The spinless Salpeter equation for a particle of mass 1 in a sum of two powers

In the continuum in three dimensions (ħ = c = 1), H = √(p² + 1) + V(r), with V = r + 0.2√r. Bound the lowest level E for ℓ = 0, 1 and 3. Gaps are relative to the kinetic energy, without the rest mass.

Bounds are rounded outwards (lower ones down, upper ones up). Gaps and other percentages come from the printed numbers.

Two local substitutes for the root give lower bounds. One is Herbst's inequality, which in the sector ℓ is |p| ≥ C/r with C = 2Γ(ℓ/2 + 1)²/Γ(ℓ/2 + ½)². It's applied after √(p² + 1) ≥ s|p| + √(1 − s²) for any s in [0, 1]. The other uses that the square root is operator monotone: for any φ(r), 1 + p² ≥ M = 1 + φ′ + (2ℓ + 2)φ/r − φ², so H ≥ V + √M if M ≥ 0. From above, the root lies below each tangent (1 + p² + μ²)/(2μ), which gives a Schrödinger operator, and Ritz's method can take it exactly in momentum space. All bounds are proved in interval arithmetic. Brackets show the gap to the best bound on the other side.

For ℓ = 0, where the kinetic energy is about 0.687 (uncertified):
- With C = 2/π and s = 0.71, V + 0.71C/r ≥ 1.5061, with its minimum at r ≈ 0.63, and the mass adds about 0.7042, so E ≥ 2.210 (90%).
- φ = r/√(0.25 + r²) gives M = 1 + 3/√(0.25 + r²) − r²/(0.25 + r²) − r²/(0.25 + r²)^(3/2) and E ≥ 2.615 (32%), tightest at r ≈ 0.71.
- φ = 0.46r/√(0.25 + r²) + 1.28r e^(−0.5r) gives M = 1 + 1.38/√(0.25 + r²) + 3.84e^(−0.5r) − 0.64r e^(−0.5r) − 0.2116r²/(0.25 + r²) − 1.1776r²e^(−0.5r)/√(0.25 + r²) − 0.46r²/(0.25 + r²)^(3/2) − 1.6384r²e^(−r) and E ≥ 2.756 (11%), tightest at r ≈ 0 and 0.93.
- The best φ solves a Klein–Gordon problem: a validated node count shows 1 + p² ≥ max(2.8 − V, 0)², so E ≥ 2.800 (4.6%).
- The nonrelativistic tangent μ = 1 adds 1 to the level of p²/2 + V, at most 2.0709, so E ≤ 3.071 (39%).
- The tangent μ = 1.69 adds about 1.1409 to the level of p²/3.38 + V, at most 1.7550, so E ≤ 2.896 (14%).
- The radial function e^(−1.6r) has ⟨V⟩ = 3(20 + √5 √π)/64 ≈ 1.1233 and ⟨p²⟩ = 2.56, so Jensen's inequality would put its kinetic term below 1.8868. Its momentum density, ∝ p²/(p² + 2.56)⁴, gives about 1.7438, so E ≤ 2.868 (9.9%).
- Polynomials of 4, 6 and 8 terms times e^(−2.5r) give E ≤ 2.83157, 2.83150 and 2.83150 (1.1 s).
So 2.800 ≤ E ≤ 2.83150, a gap of 4.6%. The last Ritz step gained under 0.1% of that.

For ℓ = 1, where the kinetic energy is about 0.981 (uncertified):
- With C = π/2 and s = 0.83, V + 0.83C/r ≥ 2.4949, with its minimum at r ≈ 1.1, and the mass adds about 0.5578, so E ≥ 3.052 (49%).
- φ = 2.23r e^(−0.5r) gives M = 1 + 11.15e^(−0.5r) − 1.115r e^(−0.5r) − 4.9729r²e^(−r) and E ≥ 3.469 (6.9%), tightest at r ≈ 1.4.
- φ = 1.83r e^(−0.5r) + 0.798r/(2 + r) gives M = 1 + 3.99/(2 + r) + 9.15e^(−0.5r) − 0.915r e^(−0.5r) − 0.798r/(2 + r)² − 0.636804r²/(2 + r)² − 2.92068r²e^(−0.5r)/(2 + r) − 3.3489r²e^(−r) and E ≥ 3.484 (5.3%), tightest at r ≈ 0 and 1.5.
- The best φ gives E ≥ 3.515 (2.2%).
- The nonrelativistic tangent μ = 1 adds 1 to the level of p²/2 + V, at most 2.9289, so E ≤ 3.929 (42%).
- The tangent μ = 1.99 adds about 1.2463 to the level of p²/3.98 + V, at most 2.3537, so E ≤ 3.600 (8.7%).
- The radial function r e^(−1.9r) has ⟨V⟩ ≈ 1.5396 and ⟨p²⟩ = 3.61, so Jensen's inequality would put its kinetic term below 2.1471. Its momentum density, ∝ p⁴/(p² + 3.61)⁶, gives about 2.0258, so E ≤ 3.566 (5.2%).
- Polynomials of 4, 6 and 8 terms times r e^(−3r) give E ≤ 3.53632, 3.53629 and 3.53629 (1.0 s).
So 3.515 ≤ E ≤ 3.53629, a gap of 2.2%. The last Ritz step gained under 0.1% of that.

For ℓ = 3, where the kinetic energy is about 1.46 (uncertified):
- With C = 9π/8 and s = 0.9, V + 0.9C/r ≥ 3.831, with its minimum at r ≈ 1.7, and the mass adds about 0.436, so E ≥ 4.26 (25%).
- φ = 2.8r e^(−0.5r) gives M = 1 + 25.2e^(−0.5r) − 1.4r e^(−0.5r) − 7.84r²e^(−r) and E ≥ 4.51 (7.7%), tightest at r ≈ 1.9.
- φ = 1.72r e^(−0.5r) + 12.7r/(25 + r²) gives M = 1 + 15.48e^(−0.5r) − 0.86r e^(−0.5r) + 114.3/(25 + r²) − 2.9584r²e^(−r) − 43.688r²e^(−0.5r)/(25 + r²) − 186.69r²/(25 + r²)² and E ≥ 4.583 (2.7%), tightest at r ≈ 1.9.
- The best φ gives E ≥ 4.612 (0.74%).
- The nonrelativistic tangent μ = 1 adds 1 to the level of p²/2 + V, at most 4.3316, so E ≤ 5.332 (49%).
- The tangent μ = 2.5 adds 1.45 to the level of p²/5 + V, at most 3.2306, so E ≤ 4.681 (4.7%).
- The radial function r³ e^(−2.4r) has ⟨V⟩ ≈ 2.1451 and ⟨p²⟩ = 5.76, so Jensen's inequality would put its kinetic term below 2.6000. Its momentum density, ∝ p⁸/(p² + 5.76)¹⁰, gives about 2.4997, so E ≤ 4.645 (2.3%).
- Polynomials of 4, 6 and 8 terms times r³ e^(−4r) give E ≤ 4.62334, 4.62283 and 4.62281 (1.1 s).
So 4.612 ≤ E ≤ 4.62281, a gap of 0.74%. The last Ritz step gained 0.19% of that.

The step from ℓ = 0 to ℓ = 1 is therefore between 0.683 and 0.737.